The Neumann gap of a polyomino of 18 squares

· · · A B ·
· · · C D ·
· · E F G H
I · J K L ·
M N O P · ·
Q R · · · ·

With ∂ψ/∂n = 0 on the boundary of these 18 unit squares, the continuum −∇² has λ₁ = 0. Bound λ₂. Refine the bounds with high-order elements.

Bounds are rounded outwards (lower ones down, upper ones up). Widths come from the printed bounds.

Let m be the mean of ψ on a square. Over adjacent pairs, Σ(m − m′)² ≤ ∫|∇ψ|², and the variance within the squares is at most ∫|∇ψ|²/π². Adding the variances between and within them gives 1/λ₂ ≤ 1/a + 1/π², where a is the gap of the squares' graph Laplacian.

Dropping BD, DG, EJ, GL, OP and QR leaves a tree. Join every pair of squares by its path. By Cauchy–Schwarz, 18/a is at most the largest total length of the paths through one link.

link | smaller side | sizes | each side's summed distances to it | total length
JK | IJMNOQR | 7, 11 | 17, 22 | 7×11 + 11×17 + 7×22 = 418
FK | ABCDEFGH | 8, 10 | 12, 26 | 8×10 + 10×12 + 8×26 = 408
JO | IMNOQR | 6, 12 | 11, 33 | 6×12 + 12×11 + 6×33 = 402
NO | IMNQR | 5, 13 | 6, 45 | 5×13 + 13×6 + 5×45 = 368
CF | ABCD | 4, 14 | 4, 40 | 4×14 + 14×4 + 4×40 = 272
MN | IMQ | 3, 15 | 2, 59 | 3×15 + 15×2 + 3×59 = 252
AC | AB | 2, 16 | 1, 55 | 2×16 + 16×1 + 2×55 = 158
FG | GH | 2, 16 | 1, 45 | 2×16 + 16×1 + 2×45 = 138
IM | I | 1, 17 | 0, 75 | 17 + 75 = 92
MQ | Q | 1, 17 | 0, 75 | 17 + 75 = 92
AB | B | 1, 17 | 0, 71 | 17 + 71 = 88
NR | R | 1, 17 | 0, 63 | 17 + 63 = 80
GH | H | 1, 17 | 0, 61 | 17 + 61 = 78
CD | D | 1, 17 | 0, 57 | 17 + 57 = 74
EF | E | 1, 17 | 0, 47 | 17 + 47 = 64
KL | L | 1, 17 | 0, 45 | 17 + 45 = 62
KP | P | 1, 17 | 0, 45 | 17 + 45 = 62

So a ≥ 9/209 and λ₂ ≥ 0.0428. The full Laplacian has the diagonal (2, 2, 3, 3, 2, 4, 4, 1, 1, 3, 4, 2, 3, 3, 3, 2, 2, 2). With 0.108 taken off it, the pivots are 1.89, 1.36, 2.16, 1.27, 1.89, 2.57, 2.22, 0.441, 0.892, 2.17, 2.32, −0.315, 1.77, 2.33, 2.95, 3.18, 1.17, 0.0043. Only L's is negative, so a > 0.108 and λ₂ ≥ 0.106. From above, try a bilinear ψ with these corner values:

  ·   ·   · −15 −15 −15   ·
  ·   ·   · −14 −14 −14   ·
  ·   ·  −6  −9 −11 −12 −12
 23  23  −3  −4  −8 −10 −12
 22  20   7   1  −4  −8   ·
 21  19  14   3   0   ·   ·
 21  19  19   ·   ·   ·   ·

Summed from A to R, ∫|∇ψ|² = (6 + 6 + 106 + 40 + 124 + 154 + 52 + 16 + 34 + 436 + 244 + 112 + 30 + 604 + 580 + 154 + 24 + 100)/6 = 1411/3, ∫ψ² = (7572 + 7572 + 5236 + 5872 + 1150 + 2380 + 3808 + 4768 + 17440 + 214 + 628 + 2080 + 15144 + 8386 + 1690 + 76 + 14412 + 11386)/36 = 54907/18 and ∫ψ = 3/2. Without its mean, ψ gives λ₂ ≤ 0.155. On triangles of diameter h, Crouzeix–Raviart elements with Liu's correction, and conforming linear ones, give these lower and upper bounds:

h | edges | lower | upper | width/upper | time
1 | 121 | 0.121 | 0.157 | 23% | 9 ms
1/2 | 458 | 0.130 | 0.145 | 10% | 20 ms
1/4 | 1780 | 0.1340 | 0.1395 | 3.9% | 40 ms
1/8 | 7016 | 0.1356 | 0.1378 | 1.6% | 0.3 s (also bounding λ₃ to λ₆)

The finest mesh also proves λ₃ ≥ ρ = 0.534. For a normalized trial state u of energy Λ < ρ and a field σ with div σ = −Λu and σ·n = 0 on the walls, let η² = ∫|σ − ∇u|². Lehmann–Goerisch gives 1/λ₂ ≤ 1/Λ + ρη²/(Λ²(ρ − Λ)).

degree | triangles | η² | lower | upper Λ | width/upper | time
2 | 72 | 0.0043 | 0.1341 | 0.1397 | 4.0% | 20 ms
3 | 240, graded | 5.5×10⁻⁵ | 0.136629 | 0.136703 | 0.054% | 40 ms
4 | 408, graded | 1.5×10⁻⁶ | 0.1366625 | 0.1366646 | 0.0015% | 0.1 s